Local energies for the transverse-field Ising model on a star with five arms

The bonds ⟨ij⟩ are 1–2, 1–3, 1–4, 1–5, 1–6. With Pauli matrices, H = Σ J ZᵢZⱼ − Σ h Xᵢ. Enclose the lowest eigenvalue E₀ for
  (a) J = −1; h = 3 on site 1 and 1 elsewhere
  (b) J = 1; h = 4 on site 1 and 1 elsewhere

Bounds are rounded outwards (lower ones down, upper ones up). Percentages come from the rounded numbers as printed.

(a) No off-diagonal element is positive, so by Perron–Frobenius some ground state is nonnegative and has every symmetry. Up to the site permutations (2 3 4 5 6) and (2 3), and flipping all spins, the amplitudes (with their weights) are ψ₁ on ↑↑↑↑↑↑ (2), ψ₂ on ↓↑↑↑↑↑ (2), ψ₃ on ↑↓↑↑↑↑ (10), ψ₄ on ↓↓↑↑↑↑ (10), ψ₅ on ↑↓↓↑↑↑ (20), ψ₆ on ↓↓↓↑↑↑ (20). The weight w counts the configurations that share an amplitude. H is symmetric for the squared norm Σ wψ², and ⟨H⟩ = Σ wψ(Hψ)/Σ wψ². On the amplitudes, H acts as
  (Hψ)₁ = −5ψ₁ − 3ψ₂ − 5ψ₃
  (Hψ)₂ = −3ψ₁ + 5ψ₂ − 5ψ₄
  (Hψ)₃ = −ψ₁ − 3ψ₃ − 3ψ₄ − 4ψ₅
  (Hψ)₄ = −ψ₂ − 3ψ₃ + 3ψ₄ − 4ψ₆
  (Hψ)₅ = −2ψ₃ − ψ₅ − 6ψ₆
  (Hψ)₆ = −2ψ₄ − 6ψ₅ + ψ₆
The row sums are −13, −3, −11, −5, −9, −7, so E₀ ≥ −13 (Gershgorin).

For any positive ψ, the lowest level is a weighted average of the entry-by-entry ratios Hψ/ψ, as the overlap of ψ with that nonnegative ground state shows. So the least ratio is a lower bound (Barta), while ⟨H⟩ is an upper bound. ψ = (6, 3, 4, 3, 3, 3) gives Hψ = (−59, −18, −39, −18, −29, −21), with ratios of about −9.83, −6, −9.75, −6, −9.67, −7. The least gives E₀ ≥ −59/6 ≥ −9.8334, and ⟨H⟩ = (−708 − 108 − 1560 − 540 − 1740 − 1260)/(72 + 18 + 160 + 90 + 180 + 180) = −1479/175 ≤ −8.4514.

ψ = (11, 4, 6, 3, 4, 3) gives Hψ = (−97, −28, −54, −25, −34, −27), with ratios of about −8.82, −7, −9, −8.33, −8.5, −9. The least gives E₀ ≥ −9, and ⟨H⟩ = (−2134 − 224 − 3240 − 750 − 2720 − 1620)/(242 + 32 + 360 + 90 + 320 + 180) = −1336/153 ≤ −8.7320.

ψ = (75, 24, 42, 20, 27, 21) gives Hψ = (−657, −205, −369, −174, −237, −181), with ratios of about −8.76, −8.54, −8.79, −8.7, −8.78, −8.62. The least gives E₀ ≥ −123/14 ≥ −8.7858, and ⟨H⟩ = (−98550 − 9840 − 154980 − 34800 − 127980 − 76020)/(11250 + 1152 + 17640 + 4000 + 14580 + 8820) ≤ −8.7422.

Hence −8.7858 ≤ E₀ ≤ −8.7422, a gap of 1.2% of the trial energy's depth below the best unsymmetrized configuration (at −5). Numerically (uncertified) E₀ ≈ −8.7427, so the lower bound has 99% of the slack.

(b) Now
  (Hψ)₁ = 5ψ₁ − 4ψ₂ − 5ψ₃
  (Hψ)₂ = −4ψ₁ − 5ψ₂ − 5ψ₄
  (Hψ)₃ = −ψ₁ + 3ψ₃ − 4ψ₄ − 4ψ₅
  (Hψ)₄ = −ψ₂ − 4ψ₃ − 3ψ₄ − 4ψ₆
  (Hψ)₅ = −2ψ₃ + ψ₅ − 7ψ₆
  (Hψ)₆ = −2ψ₄ − 7ψ₅ − ψ₆
The row sums are −4, −14, −6, −12, −8, −10, so E₀ ≥ −14.

ψ = (3, 6, 3, 4, 3, 3) gives Hψ = (−24, −62, −22, −42, −24, −32), with ratios of about −8, −10.33, −7.33, −10.5, −8, −10.67. The least gives E₀ ≥ −32/3 ≥ −10.6667, and ⟨H⟩ = (−144 − 744 − 660 − 1680 − 1440 − 1920)/(18 + 72 + 90 + 160 + 180 + 180) = −1647/175 ≤ −9.4114.

ψ = (6, 15, 5, 9, 5, 6) gives Hψ = (−55, −144, −47, −86, −47, −59), with ratios of about −9.17, −9.6, −9.4, −9.56, −9.4, −9.83. The least gives E₀ ≥ −59/6 ≥ −9.8334, and ⟨H⟩ = (−660 − 4320 − 2350 − 7740 − 4700 − 7080)/(72 + 450 + 250 + 810 + 500 + 720) = −4475/467 ≤ −9.5824.

ψ = (34, 87, 29, 53, 30, 37) gives Hψ = (−323, −836, −279, −510, −287, −353), with ratios of about −9.5, −9.61, −9.62, −9.62, −9.57, −9.54. The least gives E₀ ≥ −510/53 ≥ −9.6227, and ⟨H⟩ = (−21964 − 145464 − 80910 − 270300 − 172200 − 261220)/(2312 + 15138 + 8410 + 28090 + 18000 + 27380) ≤ −9.5847.

Hence −9.6227 ≤ E₀ ≤ −9.5847, a gap of 0.83% of the trial energy's depth below the best unsymmetrized configuration (at −5). Numerically E₀ ≈ −9.5850, so the lower bound has over 99% of the slack.